Diamagnetism and the Landau bound combined

(a) A particle in the plane has H = Π² + V, where Π = p − A and ħ = 2m = 1. The field curl A is B = r² + 8, and V = 4r². Enclose its lowest energy E₀ over all angular momenta.
(b) As in (a), with B = 4r² + 8.

Bounds are rounded outwards (lower ones down, upper ones up). Gaps and percentages come from the rounded numbers as printed.

(a) As [Π₁, Π₂] = iB, Π² − B is a square. By the diamagnetic inequality also Π² ≥ div W − W² for any radial field W, with div W = W′ + W/r. Mixing them in shares θ and 1 − θ gives H ≥ U = V + θB + (1 − θ)(div W − W²).

θ = 1 has U = 5r² + 8, and so E₀ ≥ 8.

θ = 0 with W = 2r has
  U = 4r² + (4 − 4r²) = 4
so E₀ ≥ 4.

θ = 9/10 with W = 7r has
  U = 4r² + (9/10)(r² + 8) + (1/10)(14 − 49r²) = 43/5
so E₀ ≥ 43/5 = 8.6.

Upper bound. Take A azimuthal, of size r³/4 + 4r. Radial states see the potential r⁶/16 + 2r⁴ + 20r². The state ψ = e^(−ar²/2) has ⟨rⁿ⁺²⟩/⟨rⁿ⟩ = (n + 2)/(2a), and kinetic energy a. So ⟨H⟩ = a + 3/(8a³) + 4/a² + 20/a, which has a minimum near a = 4.67, and a = 9/2 gives E₀ ≤ 9/2 + 1/243 + 16/81 + 40/9 = 4445/486 < 9.1461.

So 8.6000 ≤ E₀ ≤ 9.1461, a gap of 6.6% of ⟨Π²⟩ (8.28). Numerically (uncertified) E₀ ≈ 9.13878. On the same scale the lower bounds 8.0000, 4.0000 and 8.6000 miss it by 14%, 62% and 6.5%, and the upper by 0.088%.

(b) θ = 1 has U = 8r² + 8, and so E₀ ≥ 8.

θ = 0 with W = 2r has
  U = 4r² + (4 − 4r²) = 4
so E₀ ≥ 4.

θ = 9/10 with W = 17r/2 has
  U = 4r² + (9/10)(4r² + 8) + (1/10)(17 − 289r²/4) = 3r²/8 + 89/10
  U − 89/10 = 3r²/8 ≥ 0
so E₀ ≥ 89/10 = 8.9.

Upper bound. Take A azimuthal, of size r³ + 4r. Radial states see the potential r⁶ + 8r⁴ + 20r². The state ψ = e^(−ar²/2) has ⟨rⁿ⁺²⟩/⟨rⁿ⟩ = (n + 2)/(2a), and kinetic energy a. So ⟨H⟩ = a + 6/a³ + 16/a² + 20/a, which has a minimum near a = 5.18, and a = 5 gives E₀ ≤ 5 + 6/125 + 16/25 + 4 = 1211/125 < 9.69.

So 8.90 ≤ E₀ ≤ 9.69, a gap of 8.9% of ⟨Π²⟩ (8.89). Numerically (uncertified) E₀ ≈ 9.670. On the same scale the lower bounds 8.00, 4.00 and 8.90 miss it by 19%, 64% and 8.7%, and the upper by 0.22%.